Sums of squares for a spin-½ chain with XXZ, XX and Z terms

Each site n ∈ ℤ has a spin ½, with Pauli matrices Xₙ, Yₙ, Zₙ, and

H = Σₙ [XₙXₙ₊₁Zₙ₊₂ + 0.5 XₙXₙ₊₁ + Zₙ].

Bound the ground-state energy per site, e, by writing H as a constant plus squares.

Bounds are rounded outwards (lower ones down, upper ones up), but values after ≈ are rounded to the nearest. Gaps come from the printed numbers.

Term by term, e ≥ −2.5. Anticommuting terms do better: (X₁X₂Z₃ + 0.5X₂X₃ + Z₂)² = 2.25, so e ≥ −1.5.

A square A†A has a nonnegative mean, and a Pauli string's lies in [−1, 1]. Write ≃ for equality once summed over translates.
A = 10 + 7Z₂ + 6X₂X₃ + 4X₁X₂Z₃ + 8X₂X₃Z₄ has A†A = 265 + 140Z₂ + 96Z₄ + 120X₂X₃ + 80X₁X₂Z₃ + 160X₂X₃Z₄ ≃ 265 + 236Z₁ + 120X₁X₂ + 240X₁X₂Z₃.
The summand of H is then ≃ (1/240) A†A − 53/48 + (1/60) Z₁, so e ≥ −53/48 − 1/60 = −269/240 ≈ −1.1208.

A better choice:
B = 11 + 9Z₃ + 3iY₁X₂ + 2X₃X₄ + 4X₁X₂Z₃ + 3X₂X₃Z₄ + 5X₃X₄Z₅ has B†B = 265 + 198Z₃ + 20Z₅ + 72X₁X₂ + 44X₃X₄ − 24Z₁Z₃ + 88X₁X₂Z₃ + 66X₂X₃Z₄ + 110X₃X₄Z₅ ≃ 265 + 218Z₁ + 116X₁X₂ − 24Z₁Z₃ + 264X₁X₂Z₃.
C = 2X₂X₃ − 2iX₂Y₃ + 3X₁X₃ − 3iX₁Y₃ − 2iY₁X₃ − 2Y₁Y₃ has C†C = 34 + 24Z₁ + 34Z₃ + 24X₁X₂ + 24Z₁Z₃ + 24X₁X₂Z₃ ≃ 34 + 58Z₁ + 24X₁X₂ + 24Z₁Z₃ + 24X₁X₂Z₃.
The summand of H is then ≃ (1/296) B†B + (1/222) C†C − 931/888 + (1/444) Z₁ − (1/37) Z₁Z₃, so e ≥ −931/888 − 1/444 − 1/37 = −319/296 ≈ −1.0777.

Matrix-product states of bond dimension χ give e ≤ −1.0566 (χ = 2), −1.06301 (χ = 4) and −1.063033 (χ = 8 to 32). From its unrounded means, the best has ⟨B†B⟩ = 2.95 and ⟨C†C⟩ = 0.29. With their weights these contribute 0.0100 + 0.0013 = 0.0113 to its excess of about 0.0147 over −319/296, and the leftover strings the rest. The best product state found has −1.000000, which puts the correlation energy at about 0.063033. Gaps to −1.063033 below are fractions of that.

A semidefinite program finds the best squares built from all strings, of limited length, in a window of sites, with leftover terms of H bounded by their size:

most factors | most sites spanned | window | strings | e ≥ | gap | time
1 | 1 | 4 | 13 | −2.071 | 16× | 0.02 s
1 | 1 | 12 | 37 | −2.066 | 16× | 0.03 s
2 | 2 | 4 | 40 | −1.089 | 41% | 0.03 s
2 | 2 | 10 | 112 | −1.079 | 25% | 0.1 s
2 | 3 | 6 | 100 | −1.0675 | 7.1% | 0.1 s
3 | 3 | 4 | 112 | −1.089 | 41% | 0.08 s
3 | 3 | 6 | 208 | −1.06333 | 0.47% | 0.7 s
2 | 3 | 10 | 184 | −1.0663 | 5.2% | 0.5 s
3 | 3 | 8 | 304 | −1.063116 | 0.13% | 4 s
3 | 4 | 6 | 397 | −1.06323 | 0.31% | 4 s

So −1.063116 ≤ e ≤ −1.063033. The lower bound comes from the row (3, 3, 8), by a separate certificate that is not printed.

uncertified mean | best row's optimum | trial state
XₙXₙ₊₁Zₙ₊₂ | −0.233 | −0.233
XₙXₙ₊₁ | 0.212 | 0.212
Zₙ | −0.936 | −0.937
ZₙZₙ₊₂ | 0.878 | 0.879